Choosing moments to bound the energy of a C₁₂H₁₂ non-Kekulé diradical with one hexagon in the Hubbard model

The molecule is C₁₂H₁₂, with the SMILES [CH2]C([CH2])=Cc1ccccc1C=C. Its 12 carbons, numbered in that order, have one π orbital each, and the 12 bonds are 1–2–3, 4–5–…–12, 2–4 and 5–10. The Hamiltonian is H = −t Σ hᵢⱼ + U Σ nᵢ↑nᵢ↓, where hᵢⱼ = Σσ (c†ᵢσ cⱼσ + h.c.) hops along a bond. Here t = 1 and U = 4, so energies are in units of t.

E₀ is the lowest energy of this finite lattice model with 12 π electrons. Which of 10 families of constraints raise a lower bound on it most cheaply?

Bounds are rounded outwards (lower ones down, upper ones up), and in the table of candidates, shares between 1.5% and 2% are rounded down. Unless stated otherwise, gaps and percentages come from the printed numbers.

The Hückel levels are ±2.271, ±1.762, ±1.414, ±1.110, ±0.712 and 0 (twice), so 12 free electrons leave an open shell, with two in the two orbitals at 0, at a total of −14.54. With the interaction, the best determinant found, with Sᶻ = 1, gives E₀ ≤ −5.562, and a Lanczos vector of spin 1 over 853,776 determinants gives E₀ ≤ −6.756. Their difference, 1.194, serves as the correlation energy.

A ground state makes the matrix ⟨A†B⟩ positive semidefinite for A, B in any list of operators, and has ⟨A†(Σnᵢ − 12)⟩ = 0, so the least ⟨H⟩ under these conditions is a lower bound. The first list has 1, cᵢσ, nᵢ, nᵢ↑nᵢ↓, cᵢ↑cᵢ↓, the spins Sᵢ and their adjoints. Averaging over spin rotations, particle–hole conjugation and the symmetry (1↔3) leaves 265 unknown moments, and the bound is −14.538, which up to rounding is no better than dropping the interaction. No state has the optimal moments found. They make atom 2 empty, single and double with probabilities p₀ = 0.000, p₁ = 1.000 and p₂ = 0.000, for which Cauchy–Schwarz limits √(⟨h₁₂⟩² + ⟨h₂₃⟩² + ⟨h₂₄⟩²) to √(8p₁)(√p₀ + √p₂) = 0.00, yet they have √(1.227² + 1.227² + 0.953²) = 1.98.

At atom 2 the equations of motion are
  [c₂↑, H] = −c₁↑ − c₃↑ − c₄↑ + 4n₂↓c₂↑,
  [n₂↓c₂↑, H] = 4n₂↓c₂↑ − (n₂↓c₁↑ − S⁻₂c₁↓ + c†₁↓c₂↑c₂↓) − (n₂↓c₃↑ − S⁻₂c₃↓ + c†₃↓c₂↑c₂↓) − (n₂↓c₄↑ − S⁻₂c₄↓ + c†₄↓c₂↑c₂↓).
They suggest some of these 10 candidates, each taken together with adjoints, spin-rotated images and i ↔ j:
- Hubbard operators: nᵢ↓cᵢ↑ on the 12 atoms
- hops: Σσ c†ᵢσ cⱼσ on the 12 bonds
- triplet pairs: cᵢ↑cⱼ↑ on the 12 bonds
- spin-dressed electrons: Sᶻᵢcⱼ↑ + S⁻ᵢcⱼ↓ on the 12 bonds
- pair-dressed holes: c†ⱼ↓cᵢ↑cᵢ↓ on the 12 bonds
- electron triples: cᵢ↑cᵢ↓cⱼ↑ on the 12 bonds
- distant spin dressings: Sᶻᵢcₖ↑ + S⁻ᵢcₖ↓ on the 15 pairs i, k two bonds apart
- three-site operators: the spin-½ parts of c†cc, one factor per atom, on the 15 connected triples
- two-site density matrices: ρ ⪰ 0 on the 12 bonds
- stationarity conditions: ⟨[H, A†B]⟩ = 0, true of any eigenstate, for A and B of the form cᵢ↑ or nᵢ↓cᵢ↑

Each round tries every candidate left. The table gives the share of the remaining gap that it closes, and in brackets the moments that it adds. Of those that close at least 2% and a third of the round's largest share, the best per added moment is kept. A row ends when its family is kept, and too large means over 3500 moments. We stop after six rounds. Figures for sets whose bounds aren't printed use unrounded values.

candidate | round 1 | round 2 | round 3 | round 4 | round 5 | round 6
Hubbard operators | 85% (81) | 76% (70)
hops | 48% (212) | 32% (212) | 0% (212) | 0% (212) | <0.1% (185) | 1% (157)
triplet pairs | 0% (56) | 0% (56) | 0% (56) | 0% (56) | 0% (56) | 0% (42)
spin-dressed electrons | 0% (209) | 43% (198) | 55% (298)
pair-dressed holes | 52% (185) | 25% (185) | 9% (285) | 3% (480) | 4% (662)
electron triples | 0% (136) | 10% (125) | 0% (125) | 0% (125) | 0% (125) | 6% (84)
distant spin dressings | 0% (281) | 19% (281) | 29% (401) | 45% (647)
three-site operators | 0% (1463) | 18% (1463) | 15% (1787) | 43% (2455) | too large | too large
two-site density matrices | 37% (11)
stationarity conditions | 0% (110) | 0% (110) | 1.5% (77) | 1% (77) | 1% (77) | 2% (63)

round | added | moments | largest block | seconds for the kept set | E₀ ≥ | gap/correlation energy
1 | two-site density matrices | 276 | 12 | 0.4 | −11.665 | 411%
2 | Hubbard operators | 346 | 22 | 0.4 | −7.922 | 98%
3 | spin-dressed electrons | 644 | 44 | 0.8 | −7.279 | 44%
4 | distant spin dressings | 1291 | 71 | 2.9 | −7.044 | 24%
5 | pair-dressed holes | 1953 | 93 | 6.9 | −7.032 | 23%
6 | electron triples | 2037 | 93 | 6.6 | −7.015 | 22%

The spin-dressed electrons work together with the two-site density matrices: they raise the bound by under 0.001 in round 1, but by 2.117 in round 2. Once the Hubbard operators are in, the gain from hops falls from 1.548 to under 0.001. Leaving one family out of the final set multiplies its gap by 1.01 (two-site density matrices), 4.3 (Hubbard operators), 2.4 (spin-dressed electrons), 1.91 (distant spin dressings), 1.11 (pair-dressed holes) and 1.07 (electron triples).

Here are some uncertified moments of the optima found, beside the symmetry-averaged trial state's. Some spin correlations are left out.

moment | round 1 | round 2 | round 6 | trial state
⟨n₁↑n₁↓⟩ | 0.045 | 0.044 | 0.053 | 0.053
⟨n₂↑n₂↓⟩ | 0.047 | 0.121 | 0.121 | 0.122
⟨n₄↑n₄↓⟩ | 0.047 | 0.073 | 0.090 | 0.087
⟨n₅↑n₅↓⟩ | 0.049 | 0.111 | 0.124 | 0.129
⟨n₆↑n₆↓⟩ | 0.061 | 0.088 | 0.103 | 0.108
⟨h₁₂⟩ | 1.139 | 1.029 | 0.927 | 0.936
⟨h₂₄⟩ | 1.127 | 0.880 | 0.859 | 0.818
⟨h₄₅⟩ | 1.146 | 0.962 | 0.925 | 0.825
⟨h₅₆⟩ | 1.170 | 0.950 | 0.920 | 0.935
⟨h₅,₁₀⟩ | 0.947 | 0.845 | 0.856 | 0.890
⟨S₁·S₂⟩ | – | – | −0.307 | −0.315
⟨S₂·S₄⟩ | – | – | −0.239 | −0.230
⟨S₄·S₅⟩ | – | – | −0.265 | −0.223
⟨S₅·S₆⟩ | – | – | −0.248 | −0.256

The mean occupations per one-electron orbital, each rounded on its own, are:

level | round 1 | round 2 | round 6 | trial state
−2.271 | 1.994 | 1.915 | 1.858 | 1.859
−1.762 | 1.982 | 1.870 | 1.810 | 1.801
−1.414 | 1.959 | 1.817 | 1.792 | 1.778
−1.110 | 1.992 | 1.743 | 1.754 | 1.729
−0.712 | 1.951 | 1.580 | 1.653 | 1.653
0.000 | 1.000 | 1.000 | 1.000 | 1.000
0.712 | 0.049 | 0.420 | 0.348 | 0.347
1.110 | 0.008 | 0.257 | 0.245 | 0.271
1.414 | 0.041 | 0.183 | 0.209 | 0.222
1.762 | 0.018 | 0.130 | 0.190 | 0.199
2.271 | 0.006 | 0.085 | 0.142 | 0.141

With the multipliers checked in interval arithmetic, the families kept give −7.015 ≤ E₀ ≤ −6.756. For other values of U, here is the bracket with the first list and Hubbard operators, and the share of it that one more family closes. Families that would need 1800 moments or more in the original model are left out.

U | 1 | 2 | 8 | 16
E₀ ≤ | −11.977 | −9.836 | −3.839 | −1.997
E₀ ≥ | −12.286 | −10.489 | −5.103 | −2.855
hops | 0% | 0% | 0% | 0%
triplet pairs | 0% | 0% | 0% | 0%
spin-dressed electrons | 65% | 61% | 54% | 57%
pair-dressed holes | 10% | 9% | 5% | 2%
electron triples | 0% | 0% | 0% | 0%
distant spin dressings | 53% | 41% | 19% | 10%
two-site density matrices | 0% | 0% | 0% | 0%
stationarity conditions | 0% | 0% | 0% | 0%